Covering a molecule with small reduced density matrices: 8 electrons in 7 orbitals of the anion [NH-]C=O

The anion CH₂NO⁻ (SMILES [NH-]C=O). Bond lengths in Å: N–C 1.30; C–O 1.25; N–H4 1.03. We keep 8 electrons in 7 localized RHF/6-31G* orbitals, and freeze the other 16. Filled in the mean field: 1 = σ(C–O), 2 = σ(N–H4), 3 = sp(N), 4 = π(N–C). Empty: 5 = π*(N–C–O), 6 = σ*(N–H4), 7 = σ*(C–O).

H = Σ h_pq E_pq + ½ Σ (pq|rs)(E_pq E_rs − δ_qr E_ps), where E_pq = a_p†a_q + b_p†b_q, and a and b annihilate up and down electrons. Our bounds are for this finite model, defined by these rounded integrals, with h_pq = h_qp, (pq|rs) = (qp|rs) = (rs|pq) and all others zero. Repulsion integrals under 10 were replaced by their mean field. All energies are in millihartree.
h11 = −3441, h22 = −3651, h33 = −3456, h44 = −3265, h55 = −2643, h66 = −2686, h77 = −2030, h12 = −31, h13 = 28, h16 = 11, h17 = −125, h23 = −155, h26 = −540, h27 = 25, h36 = −72, h37 = −84, h45 = −327, h67 = −14
(11|11) = 898, (11|22) = 262, (11|33) = 247, (11|44) = 321, (11|55) = 499, (11|66) = 252, (11|77) = 757, (22|22) = 735, (22|33) = 494, (22|44) = 477, (22|55) = 358, (22|66) = 669, (22|77) = 277, (33|33) = 729, (33|44) = 519, (33|55) = 384, (33|66) = 502, (33|77) = 276, (44|44) = 539, (44|55) = 439, (44|66) = 463, (44|77) = 343, (55|55) = 512, (55|66) = 350, (55|77) = 504, (66|66) = 661, (66|77) = 269, (77|77) = 701
(15|15) = 20, (17|17) = 174, (23|23) = 29, (24|24) = 30, (25|25) = 12, (26|26) = 171, (34|34) = 49, (35|35) = 25, (36|36) = 38, (37|37) = 13, (45|45) = 107, (46|46) = 18, (57|57) = 36
(11|13) = 17, (11|16) = −11, (11|17) = −90, (11|23) = −14, (11|26) = 19, (11|27) = 17, (11|37) = −41, (11|45) = −96, (22|17) = 28, (22|23) = 26, (22|26) = 40, (22|27) = −34, (22|36) = 46, (22|37) = 24, (22|45) = 111, (33|17) = 32, (33|23) = 29, (33|26) = 140, (33|27) = −12, (33|37) = 61, (33|45) = 134, (33|67) = −12, (44|17) = 47, (44|26) = 112, (44|37) = 22, (44|45) = 80, (44|67) = −11, (55|17) = 37, (55|26) = 72, (55|45) = −37, (66|17) = 25, (66|23) = 17, (66|26) = 29, (66|27) = −30, (66|36) = 35, (66|37) = 28, (66|45) = 110, (77|13) = 10, (77|17) = −52, (77|23) = −14, (77|26) = 30, (77|27) = 16, (77|36) = −11, (77|37) = −34, (77|45) = −89
(13|17) = −14, (15|57) = 13, (17|26) = 10, (17|45) = −14, (23|26) = 19, (23|36) = 26, (23|45) = 18, (24|25) = 18, (24|34) = 17, (24|35) = 14, (24|46) = 19, (24|56) = 14, (25|34) = 13, (25|35) = 10, (25|46) = 12, (25|56) = 10, (26|37) = 15, (26|45) = 48, (26|67) = −14, (27|45) = −13, (34|35) = 33, (36|45) = 10, (37|45) = 25, (46|56) = 12, (47|57) = −14

We want to raise a lower bound on the energy E of the lowest singlet by treating small clusters of orbitals exactly. Which clusters should they be, and how much does it matter that they agree where they overlap? The variational 2-RDM (two-electron reduced density matrix) lower bound, or bootstrap, is a semidefinite program. Its unknowns are the one- and two-body moments (expectation values), and it minimizes ⟨H⟩ under conditions that the true state meets. The moments that it finds, the minimizer, need not be those of any state. They can be taken real, and averaged over spin rotations and the changes of orbitals' signs that leave H unchanged. We start with the sum rules ⟨N⟩ = 8, ⟨E_pq N⟩ = 8⟨E_pq⟩ and ⟨S²⟩ = 0, and with ⟨O†O⟩ ≥ 0 for every O that removes two electrons (the P condition), adds two (Q) or moves one (G). At each step we try several further conditions, and keep the cheapest that gains at least nine tenths as much as the best.

For orbital 1, say, α1 = a1†a1, β1 = b1†b1, α1′ = 1 − α1, n1 = E11, m1 = 2 − n1, S1 is its spin, and s1 and d1 project on single and double occupation. A configuration lists the number of electrons in each orbital. The upper bound comes from a trial state, here the lowest singlet eigenvector, at −15708.005. Its main configurations, with their weights rounded down, are 2222000 96.8%, 2220200 1.2%, 2022020 0.84%, 0222002 0.35%, 2121110 0.24%, 2221100 0.16%. Numbers are computed in floating point unless they are called proved. Proved bounds are rounded outwards. Unproved energies and gains can be off by 1 in their last digit, as we round them so that they add up. Working uses the printed numbers, an expectation value given without working uses the unrounded moments, and a 0 may be a small number rounded.

Step 1. P, Q and G give −15713.721, which leaves a gap of 5.716. We show a few of the moments, rounded, in units of 10⁻⁴. We mostly pick ones that differ a lot from the trial state's, or that a test below depends on.
moment | meaning | trial state | minimizer
d6 | σ*(N–H4) doubly occupied | 94 | 113
m1n5 | holes in σ(C–O) times electrons in π*(N–C–O) | 6 | 174
m1n7 | holes in σ(C–O) times electrons in σ*(C–O) | 148 | 172
n5n6 | electrons in π*(N–C–O) times electrons in σ*(N–H4) | 34 | 220
S4·S6 | spin correlation of π(N–C) and σ*(N–H4) | 6 | 18
E54² | a pair from π(N–C) to π*(N–C–O) | −2202 | −2374
E73E54 | electrons from sp(N) to σ*(C–O) and from π(N–C) to π*(N–C–O) | −510 | −913
Against the trial state, the minimizer changes the terms of H that move no electrons by +5.27. Among the others, it saves most on moving two electrons from sp(N) and π(N–C) to π*(N–C–O) and σ*(C–O) (−2.01), then a pair from π(N–C) to π*(N–C–O) (−1.84), then a pair from σ(C–O) to σ*(C–O) (−1.52).
With K = n5 + n6 + n7 electrons excited, ⟨K(K − 1)⟩/⟨K⟩ would be 1 for double excitations alone. It is 1.01 in the trial state and 2.06 in the minimizer, whose excitations come in larger bunches.

Erdahl's T1 condition is ⟨O†O + OO†⟩ ≥ 0 for any sum O of products of three annihilators. The three-body terms cancel. T2 is like T1, but for products of a creator followed by two annihilators. The negative eigenvalues of the whole T1 matrix, over spin orbitals, add up to −1166 in those units, with most weight on products of the orbitals 157 (22%), 246 (17%), 155 (6%) and 166 (5%). Those of T2 add up to −6209, led by 5†26 (4%), 4†15 (4%), 4†17 (4%) and 3†15 (2%).

To find the numbered tests, we scan thousands of simple inequalities at the minimizer, and pick a few that it breaks, favouring short ones with a large estimated gain.

(1) X = β5 + α7 + β7 − α1′ − β1′ takes integer values, so X(X − 1) ≥ 0.
⟨½X(X − 1)⟩ = ⟨α1′ + β1′ + α1′β1′ − α1′β5 − β1′β5 − α1′α7 − β1′α7 − α1′β7 − β1′β7 + β5α7 + β5β7 + α7β7⟩ = 44 + 44 + 44 − 43 − 44 − 44 − 43 − 43 − 44 + 18 + 23 + 44 = −44, which is impossible. The trial state gives 5.4.

(2) The spin of π(N–C) can couple to σ*(N–H4) only while that holds one electron, and S4·S6 is −¾ in a singlet and ¼ in a triplet. So S4·S6 ≤ ¼ s6.
⟨¼ s6 − S4·S6⟩ = ¼(20) − 18 = −13, which is impossible. The trial state gives 1.5.

We can ask that a few orbitals have a positive reduced density matrix, with only the electron numbers and spins that the other orbitals can complete. Its higher moments are new unknowns, shared with any other condition on those orbitals.
A condition's cost is its number of Lagrange multipliers: one for an equation or inequality, and r(r + 1)/2 for each spin block with r rows, which makes 3724 for P, Q and G. Its least eigenvalue is that of its matrix at the current minimizer, in the moments' units, with a row for each distinct product of operators. Its gain is the rise in the bound when we add it and solve again. A density matrix has a row for each allowed state. Higher moments are chosen to make the least eigenvalue as large as possible, even where kept conditions share them.
We rank the small sets of orbitals by an estimate of their gain, and try the leading ones and a few others.
condition | cost | least eigenvalue | gain
density matrix of {4,6} | 15 | −6.4 | 0.103
density matrix of {1,3,7} | 105 | −2.0 | 0.856
density matrix of {1,4,5} | 105 | −2.2 | 0.385
density matrix of {1,4,7} | 105 | −2.0 | 1.752
density matrix of {1,5,7} | 105 | −2.1 | 2.126
We keep the density matrix of {1,5,7}, and the gap falls to 3.590.

T2′ extends T2 by letting each of its two squares add its own single annihilators, on any of the same orbitals, to O. Braces limit O to some orbitals. Doublet or quartet limits O to that spin. Occupation probabilities are only the diagonal of a density matrix: each pattern of up and down electrons on the orbitals gets a nonnegative probability. Three-positivity is ⟨O†O⟩ ≥ 0 for every O with terms of degree one and three, with the three-body moments as new unknowns.
How much of that density matrix was needed? Each of these follows from it, and is tried in its place.
condition | cost | least eigenvalue | gain | part of its gain
occupation probabilities of {1,5,7} | 36 | −1.5 | 1.153 | 54%
T1 on {1,5,7} | 37 | −28 | 1.183 | 56%
quartet T2 on {1,5,7} | 45 | −0.92 | 0.059 | 3%
density matrices of {1,5}, {1,7} and {5,7} | 45 | −2.3 | 0.062 | 3%
T2′ on {1,5,7} | 606 | −11 | 1.090 | 51%
T1 on {1,5,7} plus T2′ on {1,5,7} | 643 | – | 1.487 | 70%
three-positivity on {1,5,7} | 1094 | −24 | 2.122 | over 99%

Step 2.
moment | meaning | trial state | minimizer
d6 | σ*(N–H4) doubly occupied | 94 | 108
m1n6 | holes in σ(C–O) times electrons in σ*(N–H4) | 2 | 96
n6n7 | electrons in σ*(N–H4) times electrons in σ*(C–O) | 4 | 119
S5·S6 | spin correlation of π*(N–C–O) and σ*(N–H4) | −12 | −13
E73E54 | electrons from sp(N) to σ*(C–O) and from π(N–C) to π*(N–C–O) | −510 | −720
⟨K(K − 1)⟩/⟨K⟩ is 1.59, against 1.01 in the trial state.

(3) The spin of σ*(N–H4) can't pair fully with σ(N–H4) and π*(N–C–O) at once. They have spin j ≤ 1, and its product with a spin ½ is at least −(j + 1)/2. So S6·(S2 + S5) ≥ −s6.
⟨s6 + S2·S6 + S5·S6⟩ = 21 + (−14) + (−13) = −6, which is impossible. The trial state gives 2.5.

(4) X = α1′ + α2′ − α6 takes integer values, so X(X − 1) ≥ 0.
⟨½X(X − 1)⟩ = ⟨α6 + α1′α2′ − α1′α6 − α2′α6⟩ = 118 + 9 − 24 − 108 = −5, which is impossible. The trial state gives 9.2.

An independent density matrix keeps its higher moments to itself, which matters only if it has two or more orbitals in common with another.
condition | cost | least eigenvalue | gain if independent | gain
density matrix of {1,2,6} | 105 | −0.28 | – | 0.073
density matrix of {1,3,7} | 105 | −1.2 | 0.494 | 0.525
density matrix of {1,4,6} | 105 | −0.63 | – | 0.028
density matrix of {1,4,7} | 105 | −0.07 | 0.021 | 0.026
density matrix of {2,3,6} | 105 | −0.31 | – | 0.139
density matrix of {2,5,6} | 105 | −0.35 | – | 0.113
density matrix of {2,6,7} | 105 | −0.96 | – | 0.378
We keep the density matrix of {1,3,7}, and the gap falls to 3.065.

Step 3.
moment | meaning | trial state | minimizer
d6 | σ*(N–H4) doubly occupied | 94 | 106
m2n7 | holes in σ(N–H4) times electrons in σ*(C–O) | 5 | 78
n6n7 | electrons in σ*(N–H4) times electrons in σ*(C–O) | 4 | 102
S4·S6 | spin correlation of π(N–C) and σ*(N–H4) | 6 | 10
E72E54 | electrons from σ(N–H4) to σ*(C–O) and from π(N–C) to π*(N–C–O) | 232 | 664
⟨K(K − 1)⟩/⟨K⟩ is 1.53, against 1.01 in the trial state.

The negative eigenvalues of T1 add up to −586, led by 127 (11%), 246 (10%), 456 (10%) and 256 (8%). Those of T2 add up to −3000, led by 5†26 (4%), 2†45 (4%), 6†26 (3%) and 4†26 (3%).

(5) W = S2·S6 − S4·S6 vanishes unless σ*(N–H4) has an unpaired electron. If only orbital 2 has one too, W ≥ −¾, and if only 4 has, W ≥ −¼. If both have, W is 0 in the quartet and ±½√3 in the doublets. So, rounding down, W ≥ −⅞ s6.
⟨⅞ s6 + S2·S6 − S4·S6⟩ = ⅞(18) + (−14) − 10 = −8.25, which is impossible. The trial state gives 5.2.

condition | cost | least eigenvalue | gain if independent | gain
density matrix of {1,6,7} | 105 | −1.0 | 0.142 | 0.146
density matrix of {2,3,6} | 105 | −0.47 | – | 0.257
density matrix of {2,4,6} | 105 | −0.79 | – | 0.358
density matrix of {2,6,7} | 105 | −0.98 | – | 0.258
The last addition has raised the gain of the density matrix of {2,3,6} from 0.139 to 0.257. We keep the density matrix of {2,4,6}, and the gap falls to 2.707.

Step 4. The unit is now 10⁻⁵.
moment | meaning | trial state | minimizer
m1m4 | holes in σ(C–O) times holes in π(N–C) | 36 | 393
m1n6 | holes in σ(C–O) times electrons in σ*(N–H4) | 23 | 829
m4n5 | holes in π(N–C) times electrons in π*(N–C–O) | 5501 | 5992
n6n7 | electrons in σ*(N–H4) times electrons in σ*(C–O) | 37 | 943
E72E54 | electrons from σ(N–H4) to σ*(C–O) and from π(N–C) to π*(N–C–O) | 2323 | 5950
Against the trial state, the minimizer changes the terms of H that move no electrons by +4.07. Among the others, it saves most on moving two electrons from σ(N–H4) and π(N–C) to π*(N–C–O) and σ*(C–O) (−0.94), then a pair from σ(N–H4) to σ*(N–H4) (−0.74), then two electrons from σ(N–H4) and π(N–C) to π*(N–C–O) and σ*(N–H4) (−0.64).
⟨K(K − 1)⟩/⟨K⟩ is 1.51, against 1.01 in the trial state.

(6) X = α1′ + α5 − α4′ takes integer values, so X(X − 1) ≥ 0.
⟨½X(X − 1)⟩ = ⟨α4′ − α1′α4′ + α1′α5 − α4′α5⟩ = 1633 − 104 + 69 − 1632 = −34, which is impossible. The trial state gives 37.

condition | cost | least eigenvalue | gain if independent | gain
density matrix of {1,2,6} | 105 | −0.53 | 0.001 | 0.007
density matrix of {1,4,5} | 105 | −4.1 | 0.077 | 0.085
density matrix of {2,3,6} | 105 | −3.9 | 0.150 | 0.168
density matrix of {2,4,5} | 105 | −3.1 | 0.107 | 0.176
density matrix of {2,6,7} | 105 | −9.9 | 0.124 | 0.165
We keep the density matrix of {2,4,5}, and the gap falls to 2.531.

Step 5. The unit is now 10⁻⁴.
moment | meaning | trial state | minimizer
m1n6 | holes in σ(C–O) times electrons in σ*(N–H4) | 2 | 83
m2n7 | holes in σ(N–H4) times electrons in σ*(C–O) | 5 | 63
n6n7 | electrons in σ*(N–H4) times electrons in σ*(C–O) | 4 | 88
E62² | a pair from σ(N–H4) to σ*(N–H4) | −1848 | −1886
E72E54 | electrons from σ(N–H4) to σ*(C–O) and from π(N–C) to π*(N–C–O) | 232 | 592
⟨K(K − 1)⟩/⟨K⟩ is 1.48, against 1.01 in the trial state.

The negative eigenvalues of T1 add up to −449, led by 246 (11%), 157 (10%), 147 (7%) and 256 (7%). Those of T2 add up to −2391, led by 5†26 (4%), 4†26 (3%), 6†26 (3%) and 2†25 (3%).

condition | cost | least eigenvalue | gain if independent | gain
density matrix of {1,2,7} | 105 | −0.63 | 0.075 | 0.098
density matrix of {2,3,6} | 105 | −0.41 | 0.214 | 0.237
density matrix of {2,6,7} | 105 | −0.82 | 0.103 | 0.152
density matrix of {3,5,6} | 105 | −0.04 | – | 0.003
The last addition has raised the gain of the density matrix of {2,3,6} from 0.168 to 0.237. We keep the density matrix of {2,3,6}, and the gap falls to 2.294.

These five additions cost 525. Leaving out each addition in turn would lose 1.350, 0.609, 0.320, 0.245 and 0.237. For comparison, P, Q and G would leave 1.629 with the density matrices of all triples at a cost of 3675, or 1.053 with all of T1 at a cost of 6958, or 0.060 with all of T2′ at a cost of 74781.

For the conditions that we kept, the Lagrange multipliers write H as a constant plus terms with nonnegative expectation values (a sum-of-squares certificate, too long to print). Rounding them and the trial state, checking in exact arithmetic and rounding the result outwards proves −15710.300 ≤ E ≤ −15708.005.
Evaluating the certificate in the trial state shows where the remaining gap is, rounded so as to add up: 0.182 in P, 0.387 in Q, 1.083 in G, 0.178 in the density matrix of {1,5,7}, 0.133 in the density matrix of {1,3,7}, 0.155 in the density matrix of {2,4,6}, 0.069 in the density matrix of {2,4,5} and 0.107 in the density matrix of {2,3,6}.